Heat-bath dynamics of sequences of 4 letters with forbidden neighbours

Each site of an infinite chain holds one of a, b, c, d. There may be no string ad, bb, cc, cd, da, dc or dd. A configuration's weight has a factor 3 for each a, 2 for each c and 2 for each d. At rate 1 each site is redrawn given all the others. Bound the generator's gap Δ in equilibrium.

All bounds are rounded outwards (lower ones down, upper ones up). The percentage width comes from the printed bounds, as does the percentage after “at least”, which is rounded down.

Minus the generator is H = Σhᵢ, with projectors hᵢ = 1 − (conditional average over site i). In each context, with a dot for that site, the odds of a:b:c:d are
3:1:2:0 in a·a
3:0:2:0 in a·b b·a
3:1:0:0 in a·c c·a c·c
3:0:2:2 in b·b
Elsewhere its value is forced.
The moves connect all fillings of 4 or more sites, so only constants are invariant.

H² is H plus anticommutators, and only nearby ones can be negative. They obey {hᵢ,hⱼ} ≥ −c(hᵢ + hⱼ), with c the largest canonical correlation below 1 between the two sites, given the rest. The leading cases, one for each nonzero value:
context | joint weights | c²
a··a | [[9,3,6,0], [3,0,2,0], [6,2,0,0], [0,0,0,0]] | 400x² − 60x + 1 = 0, x = (3 + √5)/40
a··b | [[9,0,6,0], [3,0,2,2], [6,0,0,0], [0,0,0,0]] | 105x² − 38x + 3 = 0, x = (19 + √46)/105
a··c | [[9,3,0,0], [3,0,0,0], [6,2,0,0], [0,0,0,0]] | 1/24
b··b | [[3,0,2,0], [0,0,0,0], [2,0,0,0], [0,0,0,0]] | 4²/(5·2·5·2) = 4/25
b··c | [[9,3,0,0], [0,0,0,0], [6,2,0,0], [0,2,0,0]] | 3/14
c··c | [[3,1,0,0], [1,0,0,0], [0,0,0,0], [0,0,0,0]] | 1²/(4·1·4·1) = 1/16
So c ≤ 0.496: H² ≥ (1 − 2c)H gives Δ ≥ 0.008.

The transfer matrix on a, b, c, d is [[3,1,2,0], [3,0,2,2], [3,1,0,0], [0,1,0,0]]. From (x + 2)(x³ − 5x² − 3x + 6) = 0 its top eigenvalue is 5.351, with left vector (1, 0.2984, 0.4853, 0.1115) and right (1, 0.8952, 0.7279, 0.1673). Unrounded, these give P(aa) = 0.342, P(ab) = 0.102, P(ac) = 0.166, P(ba) = 0.102, P(bc) = 0.050, P(bd) = 0.011, P(ca) = 0.166, P(cb) = 0.050, P(db) = 0.011.

Upper bounds. A test function Σₓe^(ikx)uₓ gives Δ ≤ f/S, its Dirichlet form over its variance, per site. Below, [w] is 1 where the string w occurs and 0 elsewhere. For u = [b] − [d] at k = π, f sums probability × rate × |change|² over one direction of each move that contributes: (d→a) 0.011384 × 3/7 × 1; (d→c) 0.011384 × 2/7 × 1; a(b→a)a 0.063921 × 1/2 × 1; a(b→a)c 0.031020 × 3/4 × 1; a(c→b)a 0.12784 × 1/6 × 1; c(b→a)a 0.031020 × 3/4 × 1; c(b→a)c 0.015054 × 3/4 × 1. S is the Fourier sum of the covariances at all distances, and both come from unrounded values. The best few distinct bounds from each length of string, with k the best multiple of π/2 or π/3 for each u:
u | mean | covariance at distance 0, 1, … | k | S | f | Δ ≤
[b] | 0.163 | 0.136, −0.0266, 0.0133 | π | 0.2298 | 0.1111 | 0.484
[c] | 0.216 | 0.169, −0.0465, 0.0138 | π | 0.302 | 0.139 | 0.461
[b] − [c] | −0.0525 | 0.376, −0.102, 0.0418 | π | 0.709 | 0.293 | 0.414
[b] − [d] | 0.152 | 0.151, −0.0458, 0.0177 | π | 0.29797 | 0.11922 | 0.401
[ac] | 0.166 | 0.138, −0.0276, 0.00723 | π | 0.2121 | 0.1427 | 0.673
[bd] | 0.0114 | 0.0113, −0.000130, 0.000666 | π | 0.0133 | 0.00813 | 0.612
Optimizing u on 2, 3, 4, 5 sites (5, 14, 34, 88 parameters, 0.04 s) gives Δ ≤ 0.330, 0.32034, 0.32026, 0.32025 at k = π.

Lower bounds. Let εₘ be the least nonzero level of m consecutive terms with the worst fixed boundary. Terms more than 1 apart commute, so their products are ≥ 0, and ‖h‖ ≤ 1. Squaring the block and adding its translates, as Knabe did, then gives Δ ≥ (mεₘ − 1)/(m − 1). Gosset and Mozgunov's weights j(m + 1 − j) on the terms give (28/27)(ε₆ − 3/28) at m = 6. A semidefinite program also finds a γ for which H² − γH splits into positive m-term pieces and positive distant products, so Δ ≥ γ.
m | largest matrix | εₘ ≥ | that boundary | Knabe | Gosset–Mozgunov | unknowns in the program | γ | seconds
2 | 7 | 0.5044 | a…b | 0.0088 | 0.0088 | 11 | 0.0456 | 0.04
3 | 18 | 0.3818 | b…b | 0.0727 | 0.113 | 105 | 0.302 | 0.1
4 | 45 | 0.3818 | b…d | 0.175 | 0.216 | 758 | 0.3172 | 0.4
5 | 114 | 0.3548 | b…b | 0.1935 | 0.231 | 5065 | 0.31977 | 27
6 | 287 | 0.3544 | b…b | 0.225 | 0.256 | – | not run | 0.2

So 0.31977 ≤ Δ ≤ 0.32025, a width of 0.15% of the upper bound. The level ε₆ exceeds Δ by at least 10%.